Local energies for the spin-1/2 XXZ model on a graph of five sites and six bonds

The bonds ⟨ij⟩ are 1–2, 1–3, 2–3, 2–4, 3–4, 3–5. H = Σ J [Δ SᵢᶻSⱼᶻ − SᵢˣSⱼˣ − SᵢʸSⱼʸ], in the sector whose total Sᶻ is N below its maximum. Enclose the lowest eigenvalue E₀ for
  N = 2; J = 4 on 2–3 and 8 elsewhere; Δ = 0

Bounds are rounded outwards (lower ones down, upper ones up). Percentages come from the rounded numbers as printed.

No off-diagonal element is positive, so by Perron–Frobenius some ground state is nonnegative and has every symmetry. Up to the site permutation (1 4), the amplitudes (with their weights) are ψ₁ on ↓↓↑↑↑ (2), ψ₂ on ↓↑↓↑↑ (2), ψ₃ on ↓↑↑↓↑ (1), ψ₄ on ↓↑↑↑↓ (2), ψ₅ on ↑↓↓↑↑ (1), ψ₆ on ↑↓↑↑↓ (1), ψ₇ on ↑↑↓↑↓ (1). The weight w counts the configurations that share an amplitude. H is symmetric for the squared norm Σ wψ², and ⟨H⟩ = Σ wψ(Hψ)/Σ wψ². On the amplitudes, H acts as
  (Hψ)₁ = −2ψ₂ − 4ψ₃ − 4ψ₅
  (Hψ)₂ = −2ψ₁ − 4ψ₃ − 4ψ₄ − 4ψ₅
  (Hψ)₃ = −8ψ₁ − 8ψ₂
  (Hψ)₄ = −4ψ₂ − 4ψ₆ − 4ψ₇
  (Hψ)₅ = −8ψ₁ − 8ψ₂ − 4ψ₆
  (Hψ)₆ = −8ψ₄ − 4ψ₅ − 2ψ₇
  (Hψ)₇ = −8ψ₄ − 2ψ₆
The row sums are −10, −14, −16, −12, −20, −14, −10, so E₀ ≥ −20 (Gershgorin).

For any positive ψ, the lowest level is a weighted average of the entry-by-entry ratios Hψ/ψ, as the overlap of ψ with that nonnegative ground state shows. So the least ratio is a lower bound (Barta), while ⟨H⟩ is an upper bound. ψ = (3, 4, 4, 3, 5, 4, 3) gives Hψ = (−44, −54, −56, −44, −72, −50, −32), with ratios of about −14.67, −13.5, −14, −14.67, −14.4, −12.5, −10.67. The least gives E₀ ≥ −44/3 ≥ −14.6667, and ⟨H⟩ = (−264 − 432 − 224 − 264 − 360 − 200 − 96)/(18 + 32 + 16 + 18 + 25 + 16 + 9) = −920/67 ≤ −13.7313.

ψ = (10, 12, 13, 8, 16, 10, 6) gives Hψ = (−140, −168, −176, −112, −216, −140, −84), with ratios of about −14, −14, −13.54, −14, −13.5, −14, −14. The least gives E₀ ≥ −14, and ⟨H⟩ = (−2800 − 4032 − 2288 − 1792 − 3456 − 1400 − 504)/(200 + 288 + 169 + 128 + 256 + 100 + 36) ≤ −13.8249.

ψ = (50, 61, 64, 42, 79, 52, 32) gives Hψ = (−694, −840, −888, −580, −1096, −716, −440), with ratios of about −13.88, −13.77, −13.875, −13.81, −13.87, −13.77, −13.75. The least gives E₀ ≥ −13.88, and ⟨H⟩ = (−69400 − 102480 − 56832 − 48720 − 86584 − 37232 − 14080)/(5000 + 7442 + 4096 + 3528 + 6241 + 2704 + 1024) ≤ −13.8281.

Hence −13.88 ≤ E₀ ≤ −13.8281, a gap of 0.38% of the trial energy's depth below the best unsymmetrized configuration (at 0). Numerically (uncertified) E₀ ≈ −13.8284, so the lower bound has over 99% of the slack.